Hydrogen in a hard sphere with a cubic field and a field gradient

In atomic units and without spin, H = ½p² − 1/r + 0.2(x⁴ + y⁴ + z⁴ − 3x²y² − 3y²z² − 3z²x²) − 0.2(2z² − x² − y²) in the continuum ball r < 2, with ψ = 0 at its wall. Enclose E, the lowest level with L_z ≡ 1 mod 4 and even parity in z. Levels are counted within that sector.

Bounds are rounded outwards (lower ones and floors down, upper ones up). Gaps come from the printed numbers.

Split off U = 0.2(x⁴ + y⁴ + z⁴ − 3x²y² − 3y²z² − 3z²x²) − 0.2(2z² − x² − y²), which is at least −32/15 − 1.6 = −56/15 in the ball. The rest separates, and local energies bound its first levels:
level | orbital (m) | at least | with U = −56/15
1 | 2p (1) | 1.576 | −2.158
2 | 4f (−3) | 5.342 | 1.608
3 | 4f (1) | 5.342 | 1.608
4 | 3p (1) | 6.269 | 2.535
5 | 6h (−3) | 10.245 | 6.511

Try f = r(2 − r)Y(1, 1), where Y(ℓ, m) are normalized spherical harmonics with Condon–Shortley signs.
  (x⁴ + y⁴ + z⁴ − 3x²y² − 3y²z² − 3z²x²)Y(1, 1) = r⁴[−(√14/21)Y(3, 1) − (√210/63)Y(3, −3) + (5√462/462)Y(5, 5) + (√55/33)Y(5, 1) + (√2310/1386)Y(5, −3)], and ⟨r⁴⟩ = 112/33.
  (2z² − x² − y²)Y(1, 1) = r²[−(2/5)Y(1, 1) + (6√14/35)Y(3, 1)], and ⟨r²⟩ = 5/3.
With ⟨½p²⟩ = 21/8 and ⟨1/r⟩ = 7/8, E ≤ 2.625 − 0.875 + 2/15 ≤ 1.884, and the variance is 2.602. Temple's bound E ≥ ⟨H⟩ − variance/(ρ − ⟨H⟩) needs a floor ρ under level 2 but above ⟨H⟩, and 1.608 is too low.

To raise it, replace U by sU − (56/15)(1 − s), so that every level rises with s. A floor ρ for one level then stays valid at larger s. There, each negative root of (H − ρ)v = μ(H − ρ)²v in a basis gives a floor ρ + 1/μ for one of the levels below (Lehmann). With 168 polynomials, and each s chosen beforehand from their Ritz values:
s | floor used | new floors, from level 1 | seconds, given the matrices
1 | 6.511 for level 5 | 1.650, 5.152, 5.614, 6.433 | 0.01
With ρ = 5.152 as the floor for level 2, the single function f gives about 1.8833 − 2.602/3.269, so E ≥ 1.08. Two orthogonal functions, each normalized, do better:
function | row of H | row of H² | coefficient
r(2 − r)Y(1, 1) | 1.8833, 1.0302 | 6.1492, 16.0946 | 5
r(2 − r)(r − 5/4)Y(1, 1) | 1.0302, 7.1765 | 16.0946, 86.9716 | −1
That mixture has ⟨H⟩ ≈ 43.957/26 ≈ 1.6907, ⟨H²⟩ ≈ 79.7556/26 ≈ 3.0675 and variance 0.209, so 1.630 ≤ E ≤ 1.691.

Lehmann's lower bound is Temple's for the best mixture. Here it and Ritz's upper bound use polynomials in r, x, y and z that vanish at the wall, and Δ ≈ 3.50 is the distance to level 2.
degree | functions | Lehmann from 5.152 | Ritz | gap/Δ | seconds, given the matrices
2 | 1 | 1.08 | 1.89 | 0.23 | 0.004
3 | 2 | 1.630 | 1.690 | 0.017 | 0.004
4 | 5 | 1.633 | 1.661 | 0.0080 | 0.004
5 | 8 | 1.643 | 1.656 | 0.0037 | 0.004
6 | 14 | 1.6461 | 1.6517 | 0.0016 | 0.004
8 | 30 | 1.65056 | 1.65068 | 3.4e-5 | 0.004
10 | 55 | 1.650641 | 1.650653 | 3.4e-6 | 0.006
12 | 91 | 1.65065122 | 1.65065145 | 6.6e-8 | 0.008
The first floor, 1.608, is below E itself.

The best function has ⟨x⁴ + y⁴ + z⁴ − 3x²y² − 3y²z² − 3z²x²⟩ ≈ −0.194 (f has 0) and ⟨2z² − x² − y²⟩ ≈ −0.382 (f has −0.667), and its largest weights are 0.9911 on Y(1, 1), 0.0073 on Y(3, 1), 0.0011 on Y(3, −3), 2.5e-4 on Y(5, 5) and 2.4e-4 on Y(5, 1) (uncertified).

Scaling the applied fields:
factor | steps in s | level 2's floor before | after | lower | upper
0.1 | 0 | 4.968 | 4.968 | 1.58687 | 1.58688
0.3 | 1 | 4.222 | 4.972 | 1.60627 | 1.60628
0.7 | 1 | 2.728 | 5.216 | 1.63604 | 1.63606
1 | 1 | 1.608 | 5.152 | 1.65065 | 1.65066
1.3 | 2 | 0.488 | 5.086 | 1.65871 | 1.65872